Delsarte–Yudin and Cohn–Woo three-point bounds for 11 particles on the sphere S⁴ with the long-range repulsion −√r

N = 11 classical particles lie on the unit sphere in ℝ⁵, and r is the chord between two. The energy E sums −√r over all 55 pairs, and E₀ is its minimum.

Bounds are rounded outwards (lower ones down, upper ones up). The percentages that pairs and triples leave or close come from the printed bounds, and shares of the slack are rounded so that they add up.

With t = x·y = 1 − r²/2, a pair has f(t) = −(2 − 2t)^(1/4). The zonal polynomials of S⁴ are P₁ = t, P₂ = (5t² − 1)/4, P₃ = (7t³ − 3t)/4, P₄ = (21t⁴ − 14t² + 1)/8, … By the addition theorem, each structure factor S_k = 1 + (2/11) Σ_pairs P_k(t) is a sum of squares. For h = Σ c_k P_k,
E = 60.5 c₀ − 5.5 h(1) + Σ_pairs (f − h) + 5.5 Σ_(k≥1) c_k S_k,
so E₀ ≥ 60.5 c₀ − 5.5 h(1) if h ≤ f and c₁, c₂, … ≥ 0.

Where should h touch f? The uniform moments are ⟨t^j⟩ = 0, 1/5, 0, 3/35, … If S₁ to S_m vanished, a particle's 10 partners would have Σ t^j = 11⟨t^j⟩ − 1 = −1, 6/5, −1, −2/35, … up to j = m. Rule m, the Gauss or Radau quadrature for these sums, puts w partners at each root t of a polynomial. As f's derivatives are nonnegative, its Hermite interpolant there is an h ≤ f. Each has c_k ≥ 0, and proves E₀ ≥ 5.5 Σ w f. The last column is the rule's own 1 + Σ w P_(m+1)(t), which no real configuration can make negative. All entries are calculated from the unrounded t and w.
m | polynomial | t (w) | f(t) | lower bound | S_(m+1)
1 | 10t + 1 | −1/10 (10) | −1.218 | −66.984 | −1.4
2 | (t + 1)(45t − 1) | −1 (1.2), 0.022 (8.8) | −1.414, −1.183 | −66.5635 | −0.34
3 | 25t² + 20t − 1 | −0.847 (1.65), 0.047 (8.35) | −1.386, −1.175 | −66.5348 | 2.4
At m = 4, the rule has a root outside (−1, 1). Rule 3 has S₅ = 1.2, S₆ = 0.27, S₇ = 1.0, S₈ = 1.2, S₉ = 1.4, and nothing negative up to k = 16, so by duality those degrees add nothing.

For an explicit h of degree 3, round the nodes to −0.8, −0.8, 0, 0 (doubled where h is tangent). Calculated unrounded and shown to 6 decimals, f's divided differences are
order 0: −1.377449, −1.377449, −1.189207, −1.189207
order 1: 0.191312, 0.235303, 0.297302
order 2: 0.054988, 0.077499
order 3: 0.028139
h = −1.377449 + 0.191312(t + 0.8) + 0.054988(t + 0.8)² + 0.028139(t + 0.8)²t
= −1.189207 + 0.297302t + 0.10001t² + 0.028139t³
= −1.169205 + 0.309361 P₁ + 0.080008 P₂ + 0.016079 P₃.
Here f − h = (t + 0.8)²t² f⁽⁴⁾(ξ)/24 ≥ 0, h(1) = −0.763757 and E₀ ≥ −66.537.

Could real particles follow rule 3? Call its shells A, B. The polynomials ℓ_a = Σ ℓ_ak P_k that are 1 on shell a and 0 on the others are 0.0528 − 1.118 P₁, 0.9472 + 1.118 P₁. Sums of their products would be uniform averages, so a pair in shell c, at t, would carry 11 Σ ℓ_ak ℓ_bk P_k(t)/n_k − ℓ_a(1)δ_bc − ℓ_b(1)δ_ac triangles with the other sides a and b, where n_k = 1, 5 counts harmonics. The table uses the unrounded t and ℓ.
ab on c | Gram determinant | count
AA on A | −2.37 | −0.169
AB on A | −0.37 | 0.815
BB on A | 0.274 | 7.54
AA on B | −0.37 | 0.16
AB on B | 0.274 | 1.485
BB on B | 0.994 | 5.869
The count is negative for AA on A. The count is positive, although a negative determinant forbids the triangle, for AB on A and AA on B. About one particle, each of its B partners would see others at azimuthal cosines −0.851 (×1.485), 0.045 (×5.869), so (from the unrounded values) their structure factors on S³ would start 0, 0, 0.17, 2.36, 1.34, −0.07, first negative at k = 6.

For three distinct particles x, y, z let u = x·y, v = x·z, p = y·z − uv and q = (1 − u²)(1 − v²). The zonal polynomials of the azimuths about x become Q₀ = 1, Q₁ = p, Q₂ = (4p² − q)/3, Q₃ = 2p³ − pq, Q₄ = (16p⁴ − 12p²q + q²)/5, Q₅ = (16p⁵ − 16p³q + 3pq²)/3, … Averaged over triples, M_k[i, j] = 9⟨u^i v^j Q_k⟩ + ⟨u^(i+j) (1 − u²)^k⟩ is positive semidefinite, by the same addition theorem, and the Gram determinant requires q ≥ p². A semidefinite program adds this up to total degree D, and interval arithmetic verifies its bound.
D | moments | nearest shells t (w) with w > 0.06, uncertified | lower bound | seconds
6 | 22 | −1 (0.7), −0.71 (0.9), 0.01 (7.2), 0.21 (1.2) | −66.5275 | 0.1
8 | 40 | −1 (0.5), −0.86 (0.8), −0.21 (1), 0.01 (6.2), 0.23 (1.5) | −66.5187 | 0.2
10 | 66 | …, −0.82 (0.5), −0.47 (0.3), −0.07 (4.3), 0.12 (3.8), 0.34 (0.3) | −66.51697 | 0.4
12 | 101 | …, −0.88 (0.3), −0.72 (0.3), −0.19 (1.7), 0.04 (5.9), 0.26 (1.1) | −66.51586 | 2.5
14 | 146 | …, −0.78 (0.4), −0.33 (0.6), −0.06 (4.1), 0.1 (3.5), 0.29 (0.6) | −66.51543 | 7.5
16 | 203 | …, −0.46 (0.1), −0.17 (1.7), 0.03 (5.5), 0.23 (1.3), 0.37 (0.1) | −66.51519 | 36

The best of 1000 numerical descents has, numerically, 3 kinds of site (5 + 5 + 1). Its pairs lie at t = −0.977 (×5), −0.442 (×5), −0.176 (×10), −0.006 (×10), 0.110 (×20), 0.242 (×5), where f = −1.410, −1.303, −1.239, −1.191, −1.155, −1.109 (at the unrounded t). Its verified energy gives −66.51519 ≤ E₀ ≤ −66.50733. Random positions average −63.821, so the correlation energy (the amount that the upper bound saves) is 2.686. Pairs alone leave 1.0% of the correlation energy. Triples close 26.6% of that at D = 6, 58.6% at D = 8, 64.9% at D = 10, 68.9% at D = 12, 70.5% at D = 14 and 71.4% at D = 16, leaving 0.29%.

At D = 8 the gain over pairs (uncertified) falls to 93% without q ≥ p², 81% without M₀, 39% without M₁ and 56% without M₂. It stays above 95% without any one of M₃ and M₄. At D = 16, S₁ to S₅ are 0, 0.0075, 0.041, 2.6, 0.45 in the relaxed optimum (where 0 means under 10⁻⁴) and 9.1×10⁻⁷, 0.00070, 0.14, 2.4, 0.42 in the trial. On the trial, the certificate's slack comes from penalized triangles (54%), M₀ (20%), M₃ (19%) and smaller terms (7%). No pair's slack can exceed the gap, so interval bounds on it show that a ground state has every r in [0.2, 0.46] or [0.58, 2].